Conserved strings in an Ising–XXZ model on a graph of five sites and five bonds

Each site has a spin ½ with Pauli matrices X, Y, Z, and a string is a product of these. Find the lowest eigenvalue E₀, and the next, of
  (a) H = −3Z₁Z₂ − Z₂Z₃ − 3Z₂Z₄ − Z₃Z₄ − 3Z₄Z₅ + 2X₂X₄ + 2Y₂Y₄
  (b) H = Z₁Z₂ + Z₂Z₃ + Z₂Z₄ + Z₃Z₄ + Z₄Z₅ + X₂X₄ + Y₂Y₄
  (c) H = −Z₁Z₂ − Z₂Z₃ − Z₂Z₄ − Z₃Z₄ − Z₄Z₅ + 4X₂X₄ + 4Y₂Y₄
  (d) H = −4Z₁Z₂ − 2Z₂Z₃ − 3Z₂Z₄ − 2Z₃Z₄ − 4Z₄Z₅ + 2X₂X₄ + 2Y₂Y₄

Lower bounds are rounded down. Percentages come from the rounded numbers as printed.

(a) A sum Σ aP of mutually anticommuting strings squares to Σ a², so it is at least −√(Σ a²). Splitting the terms into such groups,
  −3Z₁Z₂ + 2X₂X₄ ≥ −√(9 + 4) = −√13
  2Y₂Y₄ − 3Z₄Z₅ ≥ −√(4 + 9) = −√13
  −Z₂Z₃ − 3Z₂Z₄ − Z₃Z₄ ≥ −5 (term by term)
and E₀ ≥ −5 − 2√13 ≥ −12.2112.

The independent strings q₁ = Z₁Z₃, q₂ = Z₂Z₄ and q₃ = Z₁Z₂Z₄Z₅ commute with each other and with every term, so each can be set to ±1. Since Z₂Z₃ = q₁·Z₁Z₂, Z₃Z₄ = q₁q₂·Z₁Z₂, Z₄Z₅ = q₃·Z₁Z₂, Y₂Y₄ = −q₂·X₂X₄, Z₂Z₄ = q₂,
  H = −3q₂ + (−3 − q₁ − q₁q₂ − 3q₃)Z₁Z₂ + (2 − 2q₂)X₂X₄.
Here Z₁Z₂ and X₂X₄ anticommute. In a sector their sum is traceless, and gives a square root with either sign.

Each row is a sector. Its lowest level is the constant, if any, minus the length of each vector of coefficients.
q₁ q₂ q₃ | constant | coefficients of Z₁Z₂, X₂X₄ | lowest level
+ + + | −3 | (−8, 0) | −11
+ + − | −3 | (−2, 0) | −5
+ − + | 3 | (−6, 4) | 3 − 2√13 ≈ −4.211
+ − − | 3 | (0, 4) | −1
− + + | −3 | (−4, 0) | −7
− + − | −3 | (2, 0) | −5
− − + | 3 | (−6, 4) | 3 − 2√13 ≈ −4.211
− − − | 3 | (0, 4) | −1

Each choice of the q's and of the roots' signs holds two states. So E₀ = −11, with two states. The next level is −7, and the gap is 4. The first bound was 11% too low.

(b) Grouping the terms,
  X₂X₄ + Z₃Z₄ ≥ −√(1 + 1) = −√2
  Y₂Y₄ + Z₄Z₅ ≥ −√(1 + 1) = −√2
  Z₁Z₂ + Z₂Z₃ + Z₂Z₄ ≥ −3 (term by term)
and E₀ ≥ −3 − 2√2 ≥ −5.8285.

As before,
  H = q₂ + (1 + q₁ + q₁q₂ + q₃)Z₁Z₂ + (1 − q₂)X₂X₄.

q₁ q₂ q₃ | constant | coefficients of Z₁Z₂, X₂X₄ | lowest level
+ + + | 1 | (4, 0) | −3
+ + − | 1 | (2, 0) | −1
+ − + | −1 | (2, 2) | −1 − 2√2 ≈ −3.828
+ − − | −1 | (0, 2) | −3
− + + | 1 | (0, 0) | 1
− + − | 1 | (−2, 0) | −1
− − + | −1 | (2, 2) | −1 − 2√2 ≈ −3.828
− − − | −1 | (0, 2) | −3

Each choice of the q's and of the roots' signs holds two states. So E₀ = −1 − 2√2 ≈ −3.8284, with four states. The next level is −3, and the gap is −2 + 2√2 ≈ 0.8284. The first bound was 52% too low.

(c) Grouping the terms,
  4X₂X₄ − Z₃Z₄ ≥ −√(16 + 1) = −√17
  4Y₂Y₄ − Z₄Z₅ ≥ −√(16 + 1) = −√17
  −Z₁Z₂ − Z₂Z₃ − Z₂Z₄ ≥ −3 (term by term)
and E₀ ≥ −3 − 2√17 ≥ −11.2463.

As before,
  H = −q₂ + (−1 − q₁ − q₁q₂ − q₃)Z₁Z₂ + (4 − 4q₂)X₂X₄.

q₁ q₂ q₃ | constant | coefficients of Z₁Z₂, X₂X₄ | lowest level
+ + + | −1 | (−4, 0) | −5
+ + − | −1 | (−2, 0) | −3
+ − + | 1 | (−2, 8) | 1 − 2√17 ≈ −7.246
+ − − | 1 | (0, 8) | −7
− + + | −1 | (0, 0) | −1
− + − | −1 | (2, 0) | −3
− − + | 1 | (−2, 8) | 1 − 2√17 ≈ −7.246
− − − | 1 | (0, 8) | −7

Each choice of the q's and of the roots' signs holds two states. So E₀ = 1 − 2√17 ≈ −7.2462, with four states. The next level is −7, and the gap is −8 + 2√17 ≈ 0.2462. The first bound was 55% too low.

(d) Grouping the terms,
  −4Z₁Z₂ + 2X₂X₄ ≥ −√(16 + 4) = −2√5
  2Y₂Y₄ − 4Z₄Z₅ ≥ −√(4 + 16) = −2√5
  −2Z₂Z₃ − 3Z₂Z₄ − 2Z₃Z₄ ≥ −7 (term by term)
and E₀ ≥ −7 − 4√5 ≥ −15.9443.

As before,
  H = −3q₂ + (−4 − 2q₁ − 2q₁q₂ − 4q₃)Z₁Z₂ + (2 − 2q₂)X₂X₄.

q₁ q₂ q₃ | constant | coefficients of Z₁Z₂, X₂X₄ | lowest level
+ + + | −3 | (−12, 0) | −15
+ + − | −3 | (−4, 0) | −7
+ − + | 3 | (−8, 4) | 3 − 4√5 ≈ −5.944
+ − − | 3 | (0, 4) | −1
− + + | −3 | (−4, 0) | −7
− + − | −3 | (4, 0) | −7
− − + | 3 | (−8, 4) | 3 − 4√5 ≈ −5.944
− − − | 3 | (0, 4) | −1

Each choice of the q's and of the roots' signs holds two states. So E₀ = −15, with two states. The next level is −7, and the gap is 8. The first bound was 6.3% too low.